A sum of squares for ten Majorana fermions with eight couplings

The γᵢ are Hermitian, with γᵢγⱼ + γⱼγᵢ = 2δᵢⱼ, and act on 32 states, of both fermion parities. A string is a Hermitian product such as iγ₁γ₂, and squares to 1. Enclose the lowest eigenvalue E₀ of
  (a) H = −iγ₁γ₃ + iγ₂γ₄ − iγ₉γ₁₀ + γ₁γ₂γ₉γ₁₀ + γ₁γ₆γ₇γ₈ + γ₃γ₅γ₆γ₉ − γ₃γ₅γ₆γ₁₀ + γ₃γ₆γ₈γ₁₀
  (b) H = iγ₁γ₃ − 2iγ₂γ₄ − 3iγ₉γ₁₀ + 2γ₁γ₂γ₉γ₁₀ − 2γ₁γ₆γ₇γ₈ + γ₃γ₅γ₆γ₉ + 3γ₃γ₅γ₆γ₁₀ − γ₃γ₆γ₈γ₁₀

Bounds are rounded outwards (lower ones down, upper ones up). Unless stated otherwise, percentages come from the rounded numbers as printed.

(a) Giving each term its own lowest eigenvalue, E₀ ≥ −8. The aim is to write the energy as a constant plus squares A†A, whose means cannot be negative. Take
  A₁ = 3 + 4γ₃γ₆γ₈γ₁₀ − γ₅γ₈ + 3iγ₃γ₆γ₈γ₉
    A₁†A₁ = 35 + 24γ₃γ₆γ₈γ₁₀ − 8γ₃γ₅γ₆γ₁₀ − 24iγ₉γ₁₀
  A₂ = 6 − 3iγ₁γ₃ + 2γ₁γ₂γ₉γ₁₀ + 3γ₁γ₆γ₇γ₈ + 3γ₃γ₅γ₆γ₉ − 2γ₃γ₅γ₆γ₁₀
    A₂² = 71 − 36iγ₁γ₃ + 24γ₁γ₂γ₉γ₁₀ + 36γ₁γ₆γ₇γ₈ + 36γ₃γ₅γ₆γ₉ − 24γ₃γ₅γ₆γ₁₀
  A₃ = iγ₂γ₄ − 3γ₁γ₂γ₉γ₁₀ − 3iγ₁γ₄γ₉γ₁₀
    A₃†A₃ = 19 + 6γ₁γ₂γ₉γ₁₀ + 18iγ₂γ₄
Let W = 3A₁†A₁ + 2A₂² + 4A₃†A₃, and compare it with the energy term by term:
operator | coefficient in W | in 72H
iγ₁γ₃ | 2·(−36) = −72 | −72
iγ₂γ₄ | 4·18 = 72 | 72
iγ₉γ₁₀ | 3·(−24) = −72 | −72
γ₁γ₂γ₉γ₁₀ | 2·24 + 4·6 = 72 | 72
γ₁γ₆γ₇γ₈ | 2·36 = 72 | 72
γ₃γ₅γ₆γ₉ | 2·36 = 72 | 72
γ₃γ₅γ₆γ₁₀ | 3·(−8) + 2·(−24) = −72 | −72
γ₃γ₆γ₈γ₁₀ | 3·24 = 72 | 72
1 | 3·35 + 2·71 + 4·19 = 323 | 0
So 72H = W − 323. As ⟨W⟩ ≥ 0, E₀ ≥ −323/72 ≥ −4.4862.

For an upper bound, start from the uniform mixture with iγ₂γ₄ = γ₁γ₆γ₇γ₈ = γ₃γ₆γ₈γ₁₀ = −1. With c = cos θ and s = sin θ, U = exp(iθG/2) has U†PU = cP + i·sPG if P anticommutes with G. Apply U in turn for
  G = γ₃γ₆γ₈γ₉, c₁ = 21/29, s₁ = −20/29
  G = iγ₁γ₃γ₅γ₇γ₈γ₉, c₂ = 15/17, s₂ = 8/17
  G = γ₃γ₆γ₇γ₈, c₃ = 15/17, s₃ = 8/17
  G = γ₁γ₄γ₉γ₁₀, c₄ = 24/25, s₄ = 7/25
Only products of the fixed strings have nonzero means in the starting state, so ⟨iγ₁γ₃⟩ = c₂s₃c₄ = 576/1445, ⟨iγ₂γ₄⟩ = −c₄ = −24/25, ⟨iγ₉γ₁₀⟩ = −s₁c₂ = 300/493, ⟨γ₁γ₂γ₉γ₁₀⟩ = −s₄ = −7/25, ⟨γ₁γ₆γ₇γ₈⟩ = −c₂c₃c₄ = −216/289, ⟨γ₃γ₅γ₆γ₉⟩ = −s₂c₄ = −192/425, ⟨γ₃γ₅γ₆γ₁₀⟩ = 0, ⟨γ₃γ₆γ₈γ₁₀⟩ = −c₁c₃c₄ = −1512/2465. This gives ⟨H⟩ = −576/1445 − 24/25 − 300/493 − 7/25 − 216/289 − 192/425 − 1512/2465 ≤ −4.0596.

Hence −4.4862 ≤ E₀ ≤ −4.0596, a gap of 11% of the trial energy's depth below the spectrum's mean (at 0). Numerically (uncertified) E₀ ≈ −4.4476, so the upper bound has 91% of the slack. Of the unrounded lower bound's slack in the ground state, in shares rounded to add up, the squares in turn hold 60%, 18%, 22%.

(b) Term by term, E₀ ≥ −15. Take
  A₁ = 10 − 9iγ₉γ₁₀ + 5γ₃γ₅γ₆γ₁₀ − 3γ₃γ₆γ₈γ₁₀
    A₁² = 215 − 180iγ₉γ₁₀ + 100γ₃γ₅γ₆γ₁₀ − 60γ₃γ₆γ₈γ₁₀
  A₂ = 4 + 10γ₁γ₂γ₉γ₁₀ − 3iγ₂γ₃γ₉γ₁₀ + 4γ₁γ₂γ₃γ₅γ₆γ₉ − 3γ₁γ₂γ₃γ₅γ₆γ₁₀ + 6γ₂γ₆γ₇γ₈γ₉γ₁₀
    A₂†A₂ = 186 + 80γ₁γ₂γ₉γ₁₀ + 60iγ₁γ₃ + 80γ₃γ₅γ₆γ₁₀ + 60γ₃γ₅γ₆γ₉ − 120γ₁γ₆γ₇γ₈
  A₃ = iγ₂γ₄ + 3γ₁γ₂γ₉γ₁₀ − 3iγ₁γ₄γ₉γ₁₀
    A₃†A₃ = 19 + 6γ₁γ₂γ₉γ₁₀ − 18iγ₂γ₄
Let W = 3A₁² + 3A₂†A₂ + 20A₃†A₃:
operator | in W | in 180H
iγ₁γ₃ | 3·60 = 180 | 180
iγ₂γ₄ | 20·(−18) = −360 | −360
iγ₉γ₁₀ | 3·(−180) = −540 | −540
γ₁γ₂γ₉γ₁₀ | 3·80 + 20·6 = 360 | 360
γ₁γ₆γ₇γ₈ | 3·(−120) = −360 | −360
γ₃γ₅γ₆γ₉ | 3·60 = 180 | 180
γ₃γ₅γ₆γ₁₀ | 3·100 + 3·80 = 540 | 540
γ₃γ₆γ₈γ₁₀ | 3·(−60) = −180 | −180
1 | 3·215 + 3·186 + 20·19 = 1583 | 0
So 180H = W − 1583. Thus E₀ ≥ −1583/180 ≥ −8.7945.

For an upper bound, start from the uniform mixture with iγ₁γ₃ = −1, iγ₂γ₄ = iγ₉γ₁₀ = 1. Apply U in turn for
  G = γ₃γ₆γ₇γ₈, c₁ = 3/5, s₁ = −4/5
  G = γ₃γ₅γ₆γ₉, c₂ = 15/17, s₂ = 8/17
  G = γ₁γ₄γ₉γ₁₀, c₃ = 12/13, s₃ = −5/13
  G = γ₃γ₆γ₈γ₉, c₄ = 40/41, s₄ = −9/41
Then ⟨iγ₁γ₃⟩ = −c₁c₂c₃c₄ = −4320/9061, ⟨iγ₂γ₄⟩ = c₃ = 12/13, ⟨iγ₉γ₁₀⟩ = c₂c₄ = 600/697, ⟨γ₁γ₂γ₉γ₁₀⟩ = s₃c₄ = −200/533, ⟨γ₁γ₆γ₇γ₈⟩ = −s₁c₂c₃ = 144/221, ⟨γ₃γ₅γ₆γ₉⟩ = 0, ⟨γ₃γ₅γ₆γ₁₀⟩ = −s₂c₃ = −96/221, ⟨γ₃γ₆γ₈γ₁₀⟩ = −c₂s₄ = 135/697. This gives ⟨H⟩ = −4320/9061 − 2·(12/13) − 3·(600/697) + 2·(−200/533) − 2·(144/221) + 3·(−96/221) − 135/697 = −4507/533 ≤ −8.4559.

Hence −8.7945 ≤ E₀ ≤ −8.4559, a gap of 4.0% of the trial energy's depth below the spectrum's mean (at 0). Numerically E₀ ≈ −8.6906, so the upper bound has 69% of the slack. The squares hold 38%, 40%, 22%.